Testing the pair occupations of four fermion modes

Let pᵢ = ⟨nᵢ⟩ and pᵢⱼ = ⟨nᵢnⱼ⟩, in percent. Does any state, with any mixture of particle numbers, have these values?
  (a) p₁ = 56, p₂ = 56, p₃ = 34, p₄ = 42, p₁₂ = 22, p₁₃ = 6, p₁₄ = 14, p₂₃ = 24, p₂₄ = 18, p₃₄ = 28
  (b) p₁ = 60, p₂ = 35, p₃ = 80, p₄ = 50, p₁₂ = 15, p₁₃ = 50, p₁₄ = 30, p₂₃ = 35, p₂₄ = 0, p₃₄ = 30
  (c) p₁ = 70, p₂ = 60, p₃ = 48, p₄ = 46, p₁₂ = 60, p₁₃ = 30, p₁₄ = 34, p₂₃ = 30, p₂₄ = 24, p₃₄ = 10
  (d) p₁ = 55, p₂ = 60, p₃ = 30, p₄ = 60, p₁₂ = 20, p₁₃ = 30, p₁₄ = 25, p₂₃ = 20, p₂₄ = 40, p₃₄ = 25

(a) A two-body density matrix must obey the N-representability conditions D, G and Q. Their diagonal parts say that a pair's four outcomes have nonnegative probabilities, pᵢⱼ, pᵢ − pᵢⱼ, pⱼ − pᵢⱼ and 100 − pᵢ − pⱼ + pᵢⱼ:
modes | both | first only | second only | neither
1 2 | 22 | 34 | 34 | 10
1 3 | 6 | 50 | 28 | 16
1 4 | 14 | 42 | 28 | 16
2 3 | 24 | 32 | 10 | 34
2 4 | 18 | 38 | 24 | 20
3 4 | 28 | 6 | 14 | 52
For three modes, the unknown ⟨nᵢnⱼnₖ⟩ cancels between opposite outcomes. All three agree with probability 100 − pᵢ − pⱼ − pₖ + pᵢⱼ + pᵢₖ + pⱼₖ (the T1 condition), and i alone differs with pᵢ − pᵢⱼ − pᵢₖ + pⱼₖ (T2):
modes | agree | each alone differs
1 2 3 | 6 | 52, 16, 26
1 2 4 | 0 | 38, 30, 32
1 3 4 | 16 | 64, 14, 6
2 3 4 | 38 | 42, 0, 20

All pass, and a mixture of occupations has these values: 10% 0011, 16% 0100, 18% 0111, 20% 1000, 14% 1001, 16% 1100, 6% 1110.

(b) For pairs:
modes | both | first only | second only | neither
1 2 | 15 | 45 | 20 | 20
1 3 | 50 | 10 | 30 | 10
1 4 | 30 | 30 | 20 | 20
2 3 | 35 | 0 | 45 | 20
2 4 | 0 | 35 | 50 | 15
3 4 | 30 | 50 | 20 | 0
For triples:
modes | agree | each alone differs
1 2 3 | 25 | 30, 35, 10
1 2 4 | 0 | 15, 50, 35
1 3 4 | 20 | 10, 30, 40
2 3 4 | 0 | 30, 15, 55

All pass, and a mixture of occupations has these values: 10% 0001, 10% 0011, 20% 0110, 10% 1001, 15% 1010, 20% 1011, 15% 1110.

(c) For pairs:
modes | both | first only | second only | neither
1 2 | 60 | 10 | 0 | 30
1 3 | 30 | 40 | 18 | 12
1 4 | 34 | 36 | 12 | 18
2 3 | 30 | 30 | 18 | 22
2 4 | 24 | 36 | 22 | 18
3 4 | 10 | 38 | 36 | 16
For triples:
modes | agree | each alone differs
1 2 3 | 42 | 10, 0, 48
1 2 4 | 42 | 0, 10, 48
1 3 4 | 10 | 16, 42, 32
2 3 4 | 10 | 16, 32, 42

All pass, and a mixture of occupations has these values: 12% 0001, 18% 0010, 10% 1001, 16% 1100, 14% 1101, 20% 1110, 10% 1111.

(d) For pairs:
modes | both | first only | second only | neither
1 2 | 20 | 35 | 40 | 5
1 3 | 30 | 25 | 0 | 45
1 4 | 25 | 30 | 35 | 10
2 3 | 20 | 40 | 10 | 30
2 4 | 40 | 20 | 20 | 20
3 4 | 25 | 5 | 35 | 35
For triples:
modes | agree | each alone differs
1 2 3 | 25 | 25, 50, 0
1 2 4 | 10 | 50, 25, 15
1 3 4 | 35 | 25, 0, 40
2 3 4 | 35 | 25, 25, 15

All pass. But X = n₁ + n₂ − n₃ + n₄ − 1 is a whole number, so X(X − 1)/2 ≥ 0. As n² = n, its mean in percent would be
  100 − p₁ − p₂ + 2p₃ − p₄ + p₁₂ − p₁₃ + p₁₄ − p₂₃ + p₂₄ − p₃₄ = 100 − 55 − 60 + 60 − 60 + 20 − 30 + 25 − 20 + 40 − 25 = −5,
so no state has these values.